Nucleation of superconductivity in a film in a reversing magnetic field

The linearized Ginzburg–Landau operator H = −∂²/∂x² + (−i∂/∂y − A(x))² + V(x) acts in the continuum strip, with ∂ψ/∂x = 0 at x = 0 and ∂ψ/∂x = 0 at x = 3.5. The field B = A′ is 0.5 for 0 < x < 1.5, −0.5 for 1.5 < x < 2 and 0 for 2 < x < 3.5, and A(0) = 0. V is −0.5 for 1.5 < x < 2, and otherwise 0. Enclose E, the bottom of the spectrum.

Bounds are rounded outwards (lower ones down, upper ones up), and the least values of G and the parabolas' minima are rounded down. Gaps come from the printed numbers.

Here A = ½x, −½x + 1.5 and 0.5 in turn. For ψ = e^(iky)f(x), the potential for f is (A − k)² + V, with lowest level E(k).

From above, take f = 1 on 0 < x < 3.5. It has ∫f′² = 0.
x | ∫f² | ∫Af² | ∫A²f²
0 to 1.5 | 3/2 | 9/16 | 9/32
1.5 to 2 | 1/2 | 5/16 | 19/96
2 to 3.5 | 3/2 | 3/4 | 3/8
The best k is ⟨A⟩ ≈ 0.464286, with energy 0 + 0.24405 − 0.21556 − 0.07143 (the last from V), so E ≤ −0.042.

At k = 0.5, for any continuous F, expanding ∫(f′ + Ff)² ≥ 0 bounds E(k) by the least of G = F′ − F² + (A − 0.5)² + V.
x | F | G | least
0 to 0.25 | −0.2x | 0.05 − 0.5x + 0.21x² | −0.062
0.25 to 0.5 | −0.02 − 0.12x | 0.1296 − 0.5048x + 0.2356x² | −0.064
0.5 to 0.75 | −0.04 − 0.08x | 0.1684 − 0.5064x + 0.2436x² | −0.075
0.75 to 1 | −0.07 − 0.04x | 0.2051 − 0.5056x + 0.2484x² | −0.053
1 to 1.25 | −0.07 − 0.04x | 0.2051 − 0.5056x + 0.2484x² | −0.053
1.25 to 1.5 | −0.02 − 0.08x | 0.1696 − 0.5032x + 0.2436x² | −0.079
1.5 to 1.75 | −0.74 + 0.4x | 0.3524 − 0.408x + 0.09x² | −0.086
1.75 to 2 | −0.81 + 0.44x | 0.2839 − 0.2872x + 0.0564x² | −0.065
2 to 2.25 | 0.23 − 0.08x | −0.1329 + 0.0368x − 0.0064x² | −0.085
2.25 to 2.5 | 0.23 − 0.08x | −0.1329 + 0.0368x − 0.0064x² | −0.083
2.5 to 2.75 | 0.23 − 0.08x | −0.1329 + 0.0368x − 0.0064x² | −0.081
2.75 to 3 | 0.23 − 0.08x | −0.1329 + 0.0368x − 0.0064x² | −0.081
3 to 3.25 | 0.23 − 0.08x | −0.1329 + 0.0368x − 0.0064x² | −0.081
3.25 to 3.5 | 0.23 − 0.08x | −0.1329 + 0.0368x − 0.0064x² | −0.083
The boundary terms have the right sign, as F(0) = 0 ≥ 0 and F(3.5) = −0.05 ≤ 0, so E(0.5) ≥ −0.086, against an uncertified estimate of −0.048.

A ranges from 0 to 0.75, and beyond those k the potential only rises. In between, E(k) − k² is a minimum of functions linear in k, so it's concave and lies above its chords. Fine step potentials bound E(k) at each node:
k | E(k) ≥ | parabola below E back to the last node (rounded) | its minimum
0 | 0.168 | – | –
0.5 | −0.049 | k² − 0.9340k + 0.1680 | −0.051 at 0.47
0.75 | 0.022 | k² − 0.9660k + 0.1840 | −0.049 at 0.5
The weakest stretch, 0 to 0.5, gives E ≥ −0.051.

Finite elements at k = 0.478 give E ≤ −0.048555. Adding nodes where the bound is weakest, with each E(k) bounded to five places:
nodes | weakest k | lower | gap/max abs(B) | seconds
2 | 0.47 | −0.0549 | 0.013 | 0.08
4 | 0.48 | −0.048646 | 1.8e-4 | 0.1
5 | 0.48 | −0.048574 | 3.8e-5 | 0.2
With 5 nodes, the parabolas stay above the unrounded upper bound outside [0.4, 0.5], so any minimizing k lies there.

At k = 0.478, ⟨x⟩ ≈ 1.81, ⟨(A − k)²⟩ ≈ 0.0257 and E″ ≈ 1.9, and the regions hold 0.3920, 0.1601 and 0.4479 of the state (uncertified).